An SU(N) antiferromagnet on two tetrahedra that share an edge

Each site has one of N colours A, B, …, and Pᵢⱼ swaps two sites. Enclose the lowest eigenvalue E₀ of
  (a) H = P₁₂ + P₁₃ + P₁₄ + P₂₃ + P₂₄ + 3P₃₄ + P₃₅ + P₃₆ + P₄₅ + P₄₆ + P₅₆, with N = 4
  (b) H = 2P₁₂ + 2P₁₃ + P₁₄ + 2P₂₃ + P₂₄ + P₃₄ + 2P₃₅ + P₃₆ + P₄₅ + P₄₆ + P₅₆, with N = 4
  (c) H = P₁₂ + P₁₃ + P₁₄ + P₂₃ + P₂₄ + P₃₄ + P₃₅ + P₃₆ + P₄₅ + P₄₆ + P₅₆, with N = 4
  (d) H = P₁₂ + 2P₁₃ + 2P₁₄ + 2P₂₃ + 2P₂₄ + 2P₃₄ + 2P₃₅ + 2P₃₆ + 2P₄₅ + 2P₄₆ + P₅₆, with N = 4

(a) Each swap is ±1, so E₀ ≥ −13. A group of sites is classified by Young diagrams of at most N rows, written by their row lengths. The sum of the swaps of a new site with the group equals the content of the new box, its column minus its row (Jucys and Murphy). Too few colours forbid the lowest contents. Split H into the left sides of
  P₁₃ + P₂₃ + P₃₄ + P₃₅ + P₃₆ ≥ −3: site 3's box has content at least 1 − N = −3
  P₁₄ + P₂₄ + P₃₄ + P₄₅ + P₄₆ ≥ −3: site 4's box has content at least −3
  P₁₂ + P₃₄ + P₅₆ ≥ −3
The shared terms add up: 1 + 1 + 1 = 3 for P₃₄. So E₀ ≥ −9.

For an upper bound, take the antisymmetric states of colours ABCD on sites 1, 2, 3 and 4; AB on sites 5 and 6. A swap is −1 within a group, and between groups its mean is the chance that the two colours agree. So ⟨H⟩ = −1 − 1 − 1 − 1 − 1 + 3·(−1) + 1/4 + 1/4 + 1/4 + 1/4 − 1 = −8.

Hence −9 ≤ E₀ ≤ −8, a gap of 8.9% of the trial energy's depth below the spectrum's mean (at 13/4). Numerically (uncertified) E₀ ≈ −9.0000, so the upper bound has all of the slack.

(b) Each swap is ±1, so E₀ ≥ −15. The swaps of two new sites with a group add up to their two contents minus their own swap, which must be 1 if their boxes share a row and −1 if they share a column. Split H into the left sides of
  P₁₃ + P₂₃ + P₃₄ + P₃₅ ≥ −3: site 3's box has content at least −3
  P₁₃ + P₂₃ + P₃₅ + P₃₆ + P₁₄ + P₂₄ + P₄₅ + P₄₆ ≥ −4: adding 3 and 4 to {1, 2, 5, 6} gives at least 1 + 2 − 1 from (1, 1, 1, 1), 0 − 3 − 1 from (2, 1, 1), −2 − 1 − 1 from (2, 2), −2 − 3 + 1 from (3, 1), −1 + 0 − 1 from (4)
  2P₁₂ + P₅₆ ≥ −3
Here 1 + 1 = 2 for P₁₃, P₂₃, P₃₅. So E₀ ≥ −10.

For an upper bound, take the antisymmetric states of colours ABCD on sites 1, 2, 3 and 4; AC on sites 5 and 6. So ⟨H⟩ = 2·(−1) + 2·(−1) − 1 + 2·(−1) − 1 − 1 + 2·(1/4) + 1/4 + 1/4 + 1/4 − 1 = −35/4 = −8.75.

Hence −10 ≤ E₀ ≤ −8.75, a gap of 10% of the trial energy's depth below the spectrum's mean (at 15/4). Numerically E₀ ≈ −9.7016, so the upper bound has 76% of the slack.

(c) Each swap is ±1, so E₀ ≥ −11. Split H into the left sides of
  (1/2)(P₁₃ + P₂₃ + P₃₅ + P₃₆ + P₁₄ + P₂₄ + P₄₅ + P₄₆) ≥ −2: adding 3 and 4 to {1, 2, 5, 6} gives at least 1 + 2 − 1 from (1, 1, 1, 1), 0 − 3 − 1 from (2, 1, 1), −2 − 1 − 1 from (2, 2), −2 − 3 + 1 from (3, 1), −1 + 0 − 1 from (4)
  (1/2)(P₁₃ + P₂₃ + P₃₄ + P₃₅ + P₃₆) ≥ −3/2: site 3's box has content at least −3
  (1/2)(P₁₄ + P₂₄ + P₃₄ + P₄₅ + P₄₆) ≥ −3/2: site 4's box has content at least −3
  P₁₂ + P₅₆ ≥ −2
Here 1/2 + 1/2 = 1 for P₁₃, P₂₃, P₃₅, P₃₆, P₁₄, P₂₄, P₄₅, P₄₆, P₃₄. So E₀ ≥ −7.

For an upper bound, take the antisymmetric states of colours AC on sites 1 and 2; ABCD on sites 3, 4, 5 and 6. So ⟨H⟩ = −1 + 1/4 + 1/4 + 1/4 + 1/4 − 1 − 1 − 1 − 1 − 1 − 1 = −6.

Hence −7 ≤ E₀ ≤ −6, a gap of 11% of the trial energy's depth below the spectrum's mean (at 11/4). Numerically E₀ ≈ −7.0000, so the upper bound has all of the slack.

(d) Each swap is ±1, so E₀ ≥ −20. Split H into the left sides of
  P₁₃ + P₂₃ + P₃₅ + P₃₆ + P₁₄ + P₂₄ + P₄₅ + P₄₆ ≥ −4: adding 3 and 4 to {1, 2, 5, 6} gives at least 1 + 2 − 1 from (1, 1, 1, 1), 0 − 3 − 1 from (2, 1, 1), −2 − 1 − 1 from (2, 2), −2 − 3 + 1 from (3, 1), −1 + 0 − 1 from (4)
  P₁₃ + P₂₃ + P₃₄ + P₃₅ + P₃₆ ≥ −3: site 3's box has content at least −3
  P₁₄ + P₂₄ + P₃₄ + P₄₅ + P₄₆ ≥ −3: site 4's box has content at least −3
  P₁₂ + P₅₆ ≥ −2
Here 1 + 1 = 2 for P₁₃, P₂₃, P₃₅, P₃₆, P₁₄, P₂₄, P₄₅, P₄₆, P₃₄. So E₀ ≥ −12.

For an upper bound, take the antisymmetric states of colours AB on sites 1 and 2; ABCD on sites 3, 4, 5 and 6. So ⟨H⟩ = −1 + 2·(1/4) + 2·(1/4) + 2·(1/4) + 2·(1/4) + 2·(−1) + 2·(−1) + 2·(−1) + 2·(−1) + 2·(−1) − 1 = −10.

Hence −12 ≤ E₀ ≤ −10, a gap of 13% of the trial energy's depth below the spectrum's mean (at 5). Numerically E₀ ≈ −12.0000, so the upper bound has all of the slack.